Temple and Schur bounds for Mn₅ as a 5-site fragment of the triangular lattice

All 5 sites are Mn³⁺ (s = 2). H = Σ J Sᵢ·Sⱼ over 5 bonds (model values, cm⁻¹):
J = 8 on 1–3
J = 7 on 3–4
J = 6 on 1–4, 4–5
J = 4 on 2–5
Bound E(S), the lowest energy of total spin S, and find the ground state's spin.

Bounds are rounded outwards (lower ones down, upper ones up), and the squared elements w and the terms of Schur's sum are rounded up. Errors and differences come from the printed numbers.

With S(…) summing spins, H is H₀ = 8 S₁·S₃ + 6 S(1,3,5)·S₄ plus V = 4 S₂·S₅ + S₃·S₄. If S(1,3), S(1,3,5) and S(1,3,4,5) have spins a, b and c, H₀ has Kambe's levels ε = 4 a(a+1) − 3 b(b+1) + 3 c(c+1) − 66. Piece by piece,
  4 S₂·S₅ ≥ −4×2×(2 + 1) = −24
  S₃·S₄ ≥ −2×(2 + 1) = −6
So V ≥ −24 − 6 = −30.

By Weyl, a sector's nth level is at least its nth ε − 30; ρ is this bound for n = 2. Its first Kambe state has ⟨H⟩ = η ≥ E, where each bond of V adds J × projection factors × the dot product of the groups it joins. V's squared elements w to other states follow from 6j symbols, and only nonzero ones are listed. Temple gives E ≥ η − Σw/(ρ − η) if η < ρ. The Schur complement gives E ≥ L if L < ρ and Σ w/(ε − 30 − L) ≤ η − L.

S = 0, 16 multiplets: (a, b, c) = (2, 4, 2) at ε = −84, (1, 3, 2) at −76, (0, 2, 2) at −66, (2, 3, 2) at −60, …
  η = −84 + 4×(5/6)×(−6) + 1×(1/4)×(−10) = −106.5, and ρ = −106.
  To (1, 3, 2) at −76: w = 27/10 = 2.7
  To (2, 3, 2) at −60: w = (2×4 + 1)²×9/28 < 26.04
  To (3, 4, 2) at −60: w < 1.429
  To (3, 3, 2) at −36: w < 0.02449
  Temple: E ≥ −106.5 − 30.19349/0.5 ≥ −166.887, worse than Weyl's −114.
  Schur: L = −108.89 works, as 2.7/2.89 + 26.04/18.89 + 1.429/18.89 + 0.02449/42.89 ≤ 0.9343 + 1.3786 + 0.0757 + 0.0006 = 2.3892 ≤ 2.39.

S = 1, 45 multiplets: (a, b, c) = (1, 3, 1) at ε = −88, (2, 4, 2) at −84, (0, 2, 1) at −78, (1, 3, 2) at −76, …
  η = −88 + 4×(4/3)×(−3) + 1×(1/6)×(−8) = −316/3, between −105.3334 and −105.3333, and ρ = −114.
  To (0, 2, 1) at −78: w < 1.867
  To (1, 3, 2) at −76: w = 4²×8/5 = 25.6
  To (2, 3, 1) at −72: w < 3.734
  To (1, 2, 1) at −70: w = (3×4 + 1)²×7/45 < 26.29
  To (1, 2, 2) at −58: w = 4²×1/25 = 0.64
  To (2, 2, 1) at −54: w < 0.09334
  Temple fails, as η ≥ ρ.
  Schur: L = −114.001 works, as 1.867/6.001 + 25.6/8.001 + 3.734/12.001 + 26.29/14.001 + 0.64/26.001 + 0.09334/30.001 ≤ 0.3112 + 3.1997 + 0.3112 + 1.8778 + 0.0247 + 0.0032 = 5.7278 ≤ 8.6676. Only L < ρ stops L from rising, although V doesn't couple the first state to the second.

S = 2, 65 multiplets: (a, b, c) = (1, 3, 1) at ε = −88, (0, 2, 0) at −84, (2, 4, 2) at −84, (0, 2, 1) at −78, …
  η = −88 + 4×(4/3)×(−1) + 1×(1/6)×(−8) = −284/3, between −94.6667 and −94.6666, and ρ = −114.
  To (0, 2, 1) at −78: w < 1.867
  To (1, 2, 0) at −76: w = 4²×28/15 < 29.87
  To (1, 3, 2) at −76: w = 4²×56/15 < 59.74
  To (2, 3, 1) at −72: w < 3.734
  To (1, 2, 1) at −70: w = (4 + 1)²×7/45 < 3.889
  To (1, 2, 2) at −58: w = 4²×7/75 < 1.494
  To (2, 2, 1) at −54: w < 0.09334
  Temple fails, as η ≥ ρ.
  Schur: L = −114.001 works, as 1.867/6.001 + 29.87/8.001 + 59.74/8.001 + 3.734/12.001 + 3.889/14.001 + 1.494/26.001 + 0.09334/30.001 ≤ 0.3112 + 3.7333 + 7.4666 + 0.3112 + 0.2778 + 0.0575 + 0.0032 = 12.1608 ≤ 19.3343. Only L < ρ stops L from rising, although V doesn't couple the first state to the second.

S = 3, 70 multiplets: (a, b, c) = (1, 3, 1) at ε = −88, (2, 4, 2) at −84, (0, 2, 1) at −78, (1, 3, 2) at −76, …
  η = −88 + 4×(4/3)×2 + 1×(1/6)×(−8) = −236/3, between −78.6667 and −78.6666, and ρ = −114.
  To (0, 2, 1) at −78: w < 1.867
  To (1, 3, 2) at −76: w = 4²×64/15 < 68.27
  To (2, 3, 1) at −72: w < 3.734
  To (1, 2, 1) at −70: w = (2×4 − 1)²×7/45 < 7.623
  To (1, 2, 2) at −58: w = 4²×8/75 < 1.707
  To (2, 2, 1) at −54: w < 0.09334
  Temple fails, as η ≥ ρ.
  Schur: L = −114.001 works, as 1.867/6.001 + 68.27/8.001 + 3.734/12.001 + 7.623/14.001 + 1.707/26.001 + 0.09334/30.001 ≤ 0.3112 + 8.5327 + 0.3112 + 0.5445 + 0.0657 + 0.0032 = 9.7685 ≤ 35.3343. Only L < ρ stops L from rising, although V doesn't couple the first state to the second.

Diagonalization certifies −107.49386 ≤ E(0) ≤ −107.49385. Errors from that upper end, relative to η − E ≈ −106.5 + 107.49385 = 0.99385, with Schur and Ritz keeping the lowest Kambe states exactly:
  Weyl: ≥ −114 (655%)
  Temple: ≥ −166.887 (5976%)
  1 state: ≥ −108.89 (140%), ≤ −106.5 (100%)
  2 states: ≥ −108.133 (64%), ≤ −106.697 (80%)
  3 states: ≥ −108.131 (64%), ≤ −106.699 (80%)
  5 states: ≥ −107.538 (4.4%), ≤ −107.442 (5.2%)
  9 states: ≥ −107.49451 (0.066%), ≤ −107.4927 (0.12%)
Second-order perturbation theory, −106.5 − 2.7/8 − 26.04/24 − 1.429/24 − 0.02449/48 ≈ −107.983, is too low by 49% of η − E.

For other spins Weyl gives E(4) ≥ −114 from (2, 4, 2), E(5) ≥ −102 from (3, 5, 3), E(6) ≥ −82 from (4, 6, 4), and no less for the rest. Schur improves that to E(4) ≥ −106.093. That leaves S = 0, 1, 2 and 3 open. With every sector diagonalized, E(1) ≤ −108.0874 and any other spin has E ≥ −107.49386, so 1 is lowest, by at least 0.59354 cm⁻¹.